Four particles on a line with contact forces, of masses 2, 2, 3 and 3

In the 1D continuum (ħ = 1), four particles with masses 2, 2, 3 and 3 have
H = p₁²/4 + p₂²/4 + p₃²/6 + p₄²/6 − 6δ(x₁₂) − 4δ(x₁₃) − 4δ(x₁₄) − 3δ(x₂₃) − 2δ(x₂₄) − δ(x₃₄).
E is the bottom of the spectrum at zero total momentum, with no exchange symmetry imposed. Here xᵢⱼ = xᵢ − xⱼ.

Final and intermediate bounds are rounded outwards (lower ones down, upper ones up). Percentage gaps come from the printed bounds.

1. Pairs. If the momentum k is conjugate to a separation x, the lowest level of ak² − gδ(x) is −g²/(4a). A sum of such terms is at least the sum of their minima, and repulsions can be dropped. If each particle splits its kinetic energy equally among its pairs, they get a = 1/6, 5/36, 5/36, 5/36, 5/36, 1/9, and E ≥ −(36/(1/6) + 2·16/(5/36) + 9/(5/36) + 4/(5/36) + 1/(1/9))/4 = −137.25.

2. Local energy. The kinks of ψ = exp(−0.3(20|x₁₂| + 16|x₁₃| + 16|x₁₄| + 12|x₂₃| + 8|x₂₄| + 5|x₃₄|)) cancel every δ. With the particles in a given order, ψ decays along each gap at a rate that sums the coefficients across it. Let Q = Σ (change of rate at a particle)²/(its mass). With rates in units of 0.3, Hψ/ψ = −0.045Q. Up to symmetry the orders are
1234: rates 52, 52, 29; Q = 52²/2 + 23²/3 + 29²/3 = 5426/3
1243: rates 52, 52, 33; Q = 52²/2 + 19²/3 + 33²/3 = 5506/3
1324: rates 52, 53, 29; Q = 52²/2 + 1²/3 + 24²/2 + 29²/3 = 5762/3
1342: rates 52, 53, 40; Q = 52²/2 + 1²/3 + 13²/3 + 40²/2 = 6626/3
1423: rates 52, 49, 33; Q = 52²/2 + 3²/3 + 16²/2 + 33²/3 = 1846
1432: rates 52, 49, 40; Q = 52²/2 + 3²/3 + 9²/3 + 40²/2 = 2182
2134: rates 40, 52, 29; Q = 40²/2 + 12²/2 + 23²/3 + 29²/3 = 3986/3
2143: rates 40, 52, 33; Q = 40²/2 + 12²/2 + 19²/3 + 33²/3 = 4066/3
2314: rates 40, 49, 29; Q = 40²/2 + 9²/3 + 20²/2 + 29²/3 = 3922/3
2413: rates 40, 53, 33; Q = 40²/2 + 13²/3 + 20²/2 + 33²/3 = 4258/3
3124: rates 33, 53, 29; Q = 33²/3 + 20²/2 + 24²/2 + 29²/3 = 3394/3
3214: rates 33, 49, 29; Q = 33²/3 + 16²/2 + 20²/2 + 29²/3 = 2914/3
By Barta's inequality the worst order, 1342, gives E ≥ −0.045·(6626/3) = −99.39.

3. The same ψ as a trial state. An order's weight is its relative multiplicity (1 unless marked) over the product of its rates:
Σ weights = 1/78416 + 1/89232 + 1/79924 + 1/110240 + 1/84084 + 1/101920 + 1/60320 + 1/68640 + 1/56840 + 1/69960 + 1/50721 + 1/46893 ≤ 0.00017133,
Σ weights·Q = (5426/3)/78416 + (5506/3)/89232 + (5762/3)/79924 + (6626/3)/110240 + 1846/84084 + 2182/101920 + (3986/3)/60320 + (4066/3)/68640 + (3922/3)/56840 + (4258/3)/69960 + (3394/3)/50721 + (2914/3)/46893 ≥ 0.25914,
so E ≤ −0.045·0.25914/0.00017133 ≤ −68.06.

Result: −99.39 ≤ E ≤ −68.06. Relative to the trial state's total binding, 68.06, the gaps are 102% (equal shares) and 46.0% (local energy). Orders equivalent to 1342 hold 5.3% of ψ², and those equivalent to 3214, with the largest weight, hold 12.4%.

The same argument bounds each pair of fragments. Their largest Q add up to one of these values, each shown for one split:
234 and 1: 20²/2 + 3²/3 + 17²/3 = 898/3
134 and 2: 32²/2 + 11²/3 + 21²/3 = 2098/3
124 and 3: 36²/2 + 8²/3 + 28²/2 = 3184/3
123 and 4: 36²/2 + 4²/3 + 32²/2 = 3496/3
34 and 12: 5²/3 + 5²/3 + 20²/2 + 20²/2 = 1250/3
24 and 13: 8²/2 + 8²/3 + 16²/2 + 16²/3 = 800/3
23 and 14: 12²/2 + 12²/3 + 16²/2 + 16²/3 = 1000/3
So the break-up threshold is at least −0.045·(3496/3) = −52.44, and the cluster is bound by at least 15.62.

Second case. Four particles with masses 3, 2, 2 and 3 have
H = p₁²/6 + p₂²/4 + p₃²/4 + p₄²/6 − δ(x₁₂) − 2δ(x₁₃) − 4δ(x₁₄) − δ(x₂₃) − 2δ(x₂₄) − δ(x₃₄).

1. Pairs. If each particle splits its kinetic energy equally among its pairs, they get a = 5/36, 5/36, 1/9, 1/6, 5/36, 5/36, and E ≥ −(2/(5/36) + 2·4/(5/36) + 16/(1/9) + 1/(1/6))/4 = −55.5.

2. Local energy. The kinks of ψ = exp(−0.2(6|x₁₂| + 12|x₁₃| + 30|x₁₄| + 5|x₂₃| + 12|x₂₄| + 6|x₃₄|)) cancel every δ. With rates in units of 0.2, Hψ/ψ = −0.02Q. Up to symmetry the orders are
1234: rates 48, 59, 48; Q = 48²/3 + 11²/2 + 11²/2 + 48²/3 = 1657
1243: rates 48, 59, 23; Q = 48²/3 + 11²/2 + 36²/3 + 23²/2 = 1525
1324: rates 48, 47, 48; Q = 48²/3 + 1²/2 + 1²/2 + 48²/3 = 1537
1342: rates 48, 47, 23; Q = 48²/3 + 1²/2 + 24²/3 + 23²/2 = 1225
1423: rates 48, 36, 23; Q = 48²/3 + 12²/3 + 13²/2 + 23²/2 = 1165
1432: rates 48, 36, 23; Q = 48²/3 + 12²/3 + 13²/2 + 23²/2 = 1165
2134: rates 23, 59, 48; Q = 23²/2 + 36²/3 + 11²/2 + 48²/3 = 1525
2143: rates 23, 59, 23; Q = 23²/2 + 36²/3 + 36²/3 + 23²/2 = 1393
2314: rates 23, 36, 48; Q = 23²/2 + 13²/2 + 12²/3 + 48²/3 = 1165
2413: rates 23, 47, 23; Q = 23²/2 + 24²/3 + 24²/3 + 23²/2 = 913
3124: rates 23, 47, 48; Q = 23²/2 + 24²/3 + 1²/2 + 48²/3 = 1225
3214: rates 23, 36, 48; Q = 23²/2 + 13²/2 + 12²/3 + 48²/3 = 1165
By Barta's inequality the worst order, 1234, gives E ≥ −0.02·1657 = −33.14.

3. The same ψ as a trial state.
Σ weights = 1/135936 + 1/65136 + 1/108288 + 1/51888 + 1/39744 + 1/39744 + 1/65136 + 1/31211 + 1/39744 + 1/24863 + 1/51888 + 1/39744 ≤ 0.00025875,
Σ weights·Q = 1657/135936 + 1525/65136 + 1537/108288 + 1225/51888 + 1165/39744 + 1165/39744 + 1525/65136 + 1393/31211 + 1165/39744 + 913/24863 + 1225/51888 + 1165/39744 ≥ 0.31902,
so E ≤ −0.02·0.31902/0.00025875 ≤ −24.65.

Result: −33.14 ≤ E ≤ −24.65. Relative to the trial state's total binding, 24.65, the gaps are 125% (equal shares) and 34.4% (local energy). Orders equivalent to 1234 hold 2.8% of ψ², and those equivalent to 2413, with the largest weight, hold 15.5%.

The same argument bounds each pair of fragments. Their largest Q add up to one of these values, each shown for one split:
234 and 1: 17²/2 + 1²/2 + 18²/3 = 253
134 and 2: 42²/3 + 6²/2 + 36²/3 = 1038
34 and 12: 6²/2 + 6²/3 + 6²/3 + 6²/2 = 60
24 and 13: 12²/2 + 12²/3 + 12²/3 + 12²/2 = 240
23 and 14: 5²/2 + 5²/2 + 30²/3 + 30²/3 = 625
So the break-up threshold is at least −0.02·1038 = −20.76, and the cluster is bound by at least 3.89.

Third case. Four particles with masses 2, 3, 3 and 2 have
H = p₁²/4 + p₂²/6 + p₃²/6 + p₄²/4 − 3δ(x₁₂) + δ(x₁₃) − 2δ(x₁₄) − 2δ(x₂₃) − 6δ(x₂₄) − 2δ(x₃₄).

1. Pairs. If each particle splits its kinetic energy equally among its attractive pairs, they get a = 13/72, 5/24, 5/36, 5/36, 1/6, and E ≥ −(9/(13/72) + 4/(5/24) + 4/(5/36) + 36/(5/36) + 4/(1/6))/4 = −6192/65 ≥ −95.27.

2. Local energy. The kinks of ψ = exp(−0.2(18|x₁₂| − 6|x₁₃| + 10|x₁₄| + 15|x₂₃| + 36|x₂₄| + 12|x₃₄|)) cancel every δ. With rates in units of 0.2, Hψ/ψ = −0.02Q. Up to symmetry the orders are
1234: rates 22, 55, 58; Q = 22²/2 + 33²/3 + 3²/3 + 58²/2 = 2290
1243: rates 22, 55, 21; Q = 22²/2 + 33²/3 + 34²/2 + 21²/3 = 1330
1324: rates 22, 55, 58; Q = 22²/2 + 33²/3 + 3²/3 + 58²/2 = 2290
1342: rates 22, 55, 69; Q = 22²/2 + 33²/3 + 14²/2 + 69²/3 = 2290
1423: rates 22, 60, 21; Q = 22²/2 + 38²/2 + 39²/3 + 21²/3 = 1618
1432: rates 22, 60, 69; Q = 22²/2 + 38²/2 + 9²/3 + 69²/3 = 2578
2134: rates 69, 55, 58; Q = 69²/3 + 14²/2 + 3²/3 + 58²/2 = 3370
2143: rates 69, 55, 21; Q = 69²/3 + 14²/2 + 34²/2 + 21²/3 = 2410
2314: rates 69, 60, 58; Q = 69²/3 + 9²/3 + 2²/2 + 58²/2 = 3298
2413: rates 69, 55, 21; Q = 69²/3 + 14²/2 + 34²/2 + 21²/3 = 2410
3124: rates 21, 55, 58; Q = 21²/3 + 34²/2 + 3²/3 + 58²/2 = 2410
3214: rates 21, 60, 58; Q = 21²/3 + 39²/3 + 2²/2 + 58²/2 = 2338
By Barta's inequality the worst order, 2134, gives E ≥ −0.02·3370 = −67.4.

3. The same ψ as a trial state.
Σ weights = 1/70180 + 1/25410 + 1/70180 + 1/83490 + 1/27720 + 1/91080 + 1/220110 + 1/79695 + 1/240120 + 1/79695 + 1/66990 + 1/73080 = 25/132066 ≤ 0.00018930,
Σ weights·Q = 2290/70180 + 1330/25410 + 2290/70180 + 2290/83490 + 1618/27720 + 2578/91080 + 3370/220110 + 2410/79695 + 3298/240120 + 2410/79695 + 2410/66990 + 2338/73080 ≥ 0.38919,
so E ≤ −0.02·0.38919/0.00018930 = −25946/631 ≤ −41.11.

Result: −67.4 ≤ E ≤ −41.11. Relative to the trial state's total binding, 41.11, the gaps are 132% (equal shares) and 64.0% (local energy). Orders equivalent to 2134 hold 2.4% of ψ², and those equivalent to 1243, with the largest weight, hold 20.8%.

The same argument bounds each pair of fragments. Their largest Q (0 for one without attraction) add up to one of these values, each shown for one split:
234 and 1: 51²/3 + 3²/3 + 48²/2 = 2022
134 and 2: 6²/3 + 16²/2 + 22²/2 = 382
124 and 3: 54²/3 + 8²/2 + 46²/2 = 2062
123 and 4: 33²/3 + 24²/2 + 9²/3 = 678
34 and 12: 12²/3 + 12²/2 + 18²/2 + 18²/3 = 390
24 and 13: 36²/3 + 36²/2 = 1080
23 and 14: 15²/3 + 15²/3 + 10²/2 + 10²/2 = 250
So the break-up threshold is at least −0.02·2062 = −41.24, which is too low for −41.11 to prove binding.